Anticommutation bounds for the Kitaev–Γ model on a pair of 6-rings joined by one bond

With Pauli matrices X, Y, Z on 12 sites, H is the sum of
3XᵢXⱼ + YᵢZⱼ + ZᵢYⱼ on i–j = 1–7, 2–3, 4–5, 9–10, 11–12
3YᵢYⱼ + XᵢZⱼ + ZᵢXⱼ on i–j = 1–2, 3–4, 5–6, 7–12, 8–9
3ZᵢZⱼ + XᵢYⱼ + YᵢXⱼ on i–j = 1–6, 7–8, 10–11
Bound its lowest eigenvalue E₀.

Bounds, including those on the stars' eigenvalues, are rounded outwards (lower ones down, upper ones up). Percentages come from the printed bounds.

The 39 terms alone give E₀ ≥ −13×3 − 26×1 = −65. If strings P anticommute in pairs, (Σ cP)² = Σ c². Split H into such groups, and add up their minima:
  3X₁X₇ + 3Y₇Y₁₂ + 3Z₇Z₈ ≥ −√27
  Y₁Z₇ + Z₁X₂ + X₁Y₆ ≥ −√3
  Z₁Y₇ + X₁Z₂ + Y₁X₆ ≥ −√3
  3X₂X₃ + 3Y₃Y₄ ≥ −√18
  Y₂Z₃ + X₃Z₄ ≥ −√2
  Z₂Y₃ + Z₃X₄ ≥ −√2
  3X₄X₅ + 3Y₅Y₆ ≥ −√18
  Y₄Z₅ + X₅Z₆ ≥ −√2
  Z₄Y₅ + Z₅X₆ ≥ −√2
  3X₉X₁₀ + 3Y₈Y₉ ≥ −√18
  Y₉Z₁₀ + Y₁₀X₁₁ ≥ −√2
  Z₉Y₁₀ + X₁₀Y₁₁ ≥ −√2
  3X₁₁X₁₂ + 3Z₁₀Z₁₁ ≥ −√18
  Y₁₁Z₁₂ + Z₇X₁₂ ≥ −√2
  Z₁₁Y₁₂ + X₇Z₁₂ ≥ −√2
  3Y₁Y₂ + 3Z₁Z₆ ≥ −√18
  X₈Z₉ + X₇Y₈ ≥ −√2
  Z₈X₉ + Y₇X₈ ≥ −√2
So E₀ ≥ −√27 − 2×√3 − 5×√18 − 10×√2 ≥ −44.016.

Halving some terms between two groups does better:
  1.5X₁X₇ + 3Y₁Y₂ + 3Z₁Z₆ ≥ −4.5
  1.5X₁X₇ + 3Y₇Y₁₂ + 3Z₇Z₈ ≥ −4.5
  0.5Y₁Z₇ + Z₁X₂ + X₁Y₆ ≥ −1.5
  0.5Y₁Z₇ + X₇Z₁₂ + Y₇X₈ ≥ −1.5
  0.5Z₁Y₇ + X₁Z₂ + Y₁X₆ ≥ −1.5
  0.5Z₁Y₇ + Z₇X₁₂ + X₇Y₈ ≥ −1.5
  3X₂X₃ + 3Y₃Y₄ ≥ −√18
  Y₂Z₃ + X₃Z₄ ≥ −√2
  Z₂Y₃ + Z₃X₄ ≥ −√2
  3X₄X₅ + 3Y₅Y₆ ≥ −√18
  Y₄Z₅ + X₅Z₆ ≥ −√2
  Z₄Y₅ + Z₅X₆ ≥ −√2
  3X₉X₁₀ + 3Y₈Y₉ ≥ −√18
  Y₉Z₁₀ + X₈Z₉ ≥ −√2
  Z₉Y₁₀ + Z₈X₉ ≥ −√2
  3X₁₁X₁₂ + 3Z₁₀Z₁₁ ≥ −√18
  Y₁₁Z₁₂ + Y₁₀X₁₁ ≥ −√2
  Z₁₁Y₁₂ + X₁₀Y₁₁ ≥ −√2
So E₀ ≥ −2×4.5 − 4×1.5 − 4×√18 − 8×√2 ≥ −43.285.

Or split H into stars, each with half of each of one site's bonds. Their lowest eigenvalues are at least −3.062 for {1,7} and −2.373 for {2…6,8…12}, so E₀ ≥ −29.854.

From above, take a stabilizer state with X₂X₃ = X₄X₅ = X₉X₁₀ = X₁₁X₁₂ = Z₁X₂ = X₅Z₆ = Z₇X₁₂ = Z₈X₉ = Z₁Z₆ = Z₇Z₈ = −1. The other 29 terms average 0, as each anticommutes with one of these (X₁X₇ with Z₁X₂, Y₁Z₇ with Z₁X₂, Z₁Y₇ with Z₇X₁₂, Y₂Z₃ with Z₁X₂, Z₂Y₃ with Z₁X₂, Y₄Z₅ with X₅Z₆, Z₄Y₅ with X₅Z₆, Y₉Z₁₀ with Z₈X₉, …). So E₀ ≤ −6×3 − 4×1 = −22.

A Lanczos vector on 4096 states certifies E₀ ≤ −26.92423. Relative to that upper bound, the groups are 61% off, the stars 11% and the stabilizer state 18%. A moment bound minimizes ⟨H⟩ requiring only ⟨O†O⟩ ≥ 0, for O in the span of 1 and:
  the 36 single Paulis (594 moments after symmetry, 0.1 s): E₀ ≥ −62.843, 133% off
  the 39 terms, knowing only which anticommute (Lovász): E₀ ≥ −43.285, 61% off
  the terms, with their true products (645 moments, 0.2 s): E₀ ≥ −29.319, 8.9% off

Uncertified means of each type of term:
term | Lovász | last relaxation | a ground state
XX | −0.632 | −0.641 | −0.594
YZ | −0.632 | −0.060 | −0.093
ZY | −0.632 | −0.250 | −0.170
YY | −0.691 | −0.664 | −0.568
XZ | −0.691 | −0.067 | 0.001
ZX | −0.691 | −0.220 | −0.329
ZZ | −0.680 | −0.667 | −0.688
XY | −0.680 | −0.118 | −0.081
YX | −0.680 | −0.133 | −0.031